Two bosons and an impurity in a one-dimensional trap

Two identical bosons A of mass 1 and an atom B of mass 3 move on a continuous line, each in a harmonic trap with ħ = ω = 1. Pairs repel by gδ(x − x′), with g(AA) = 3 and g(AB) = 0.5. E is the second level of odd parity of the internal motion, without the centre of mass's ½.

Bounds are rounded outwards (lower ones down, upper ones up). Gaps come from the printed numbers.

In mass-scaled coordinates this is a plane oscillator, where a pair of reduced mass μ makes a δ line of strength γ = g√μ: 3√(1/2) = 2.1213 for AA and 0.5√(3/4) = 0.43301 for AB. Each ordering fills a wedge of angle φ, with cos²φ = (1/2) × (3/4)/1² = 3/8 (52.24°) for AAB and cos²φ = (3/4) × (3/4)/3² = 1/16 (75.52°) for ABA. Free levels are 2, 4, 4, 6, 6, 6, 8, 8, …, and hard cores on all three pairs give 1 + 360°/75.52° in ABA, so 4 ≤ E ≤ 5.767.

In the free states with (3, 0) and (1, 2) quanta along and across AA, √π V = 2.1213 × [[1, 0], [0, 1/2]] + 2 × 0.43301 × [[0.2725, −0.0254], [−0.0254, 0.5830]] ≈ [[2.357, −0.022], [−0.022, 1.566]], with eigenvalues 1.565 and 2.358, so first order estimates 4 + 1.565/√π = 4.883.

Weinstein weakens each line by letting it act on only n Hermite modes. With G their free resolvent, each negative eigenvalue of 1/γ + G(ε) is a level lifted above ε. Take ε = 4.1 and the mode x exp(−x²/2), which leaves 2.6 for the motion across. On one line G = Γ(−1.05)/2Γ(−0.55) = −2.7452. Between lines whose directions differ by θ, √π G = Σⱼ C(2j, j) 4⁻ʲ cos²ʲ⁻¹θ (cos²θ − 2j sin²θ)/(2j + 2 − ε):
AA and AB, θ = 52.24°: √(3/8) × [−1/2.1 + (7/16)/0.1 − (153/512)/1.9 − (1215/8192)/3.9 − 0.0667/5.9 + …], so the whole series gives G = 1.2737
AB and the other AB, θ = 180° − 75.52°: −√(1/16) × [−1/2.1 + (29/32)/0.1 − (177/2048)/1.9 − 0.00679/3.9 − 0.000497/5.9 + …], so G = −1.2044.
On AA and the normalized sum of the AB modes (whose coupling to AA gains √2), 1/γ + G = [[0.4714 − 2.7452, 1.8013], [1.8013, 2.3094 − 2.7452 − 1.2044]], with eigenvalues −3.79 and −0.128. Of three free levels under 4.1, one can stay, so E ≥ 4.1. At 4.15, [[−1.323, 1.092], [1.092, −0.265]] lifts one of three, too few.

Rayleigh–Ritz with polynomials in each wedge's polar coordinates gives upper bounds. Gaps are relative to the shift from 4, about 0.650.
n | trial functions | lower | upper | gap | time
1 | hard cores | 4.10 | 5.77 | 257% | 70 ms
2 | 12 | 4.64 | 4.91 | 42% | 80 ms
4 | 40 | 4.650106 | 4.650199 | 0.014% | 0.096 s
8 | 84 | 4.6501718 | 4.6501784 | 0.0010% | 0.13 s
16 | 180 | 4.65017749 | 4.65017837 | 0.00014% | 0.25 s
So 4.65017749 ≤ E ≤ 4.65017837. Eight modes give 4.117 without AA (whose trial ⟨V⟩ is 0.250) and 4.454 without AB (whose trial ⟨V⟩ is 0.162).

The same methods enclose the other low levels of this symmetry.
level | free | bounds (lower at n = 8) | all cores hard
lowest | 2 | [2.833598, 2.833623] | 1 + 180°/52.24° ≈ 4.446 in AAB
third | 4 | [4.759009, 4.759082] | 3 + 180°/52.24° ≈ 6.446 in AAB
fourth | 6 | [6.459458, 6.459459] | 3 + 360°/75.52° ≈ 7.767 in ABA
fifth | 6 | [6.632523, 6.632580] | 1 + 360°/52.24° ≈ 7.891 in AAB
sixth | 6 | [6.71599, 6.71612] | 5 + 180°/52.24° ≈ 8.446 in AAB

Scaling all couplings:
g(AA), g(AB) | lower at n = 16 | upper
0.3, 0.05 | 4.0863829 | 4.0863830
1.5, 0.25 | 4.3864253 | 4.3864260
6, 1 | 4.9200431 | 4.9200432
30, 5 | 5.4251714 | 5.4251721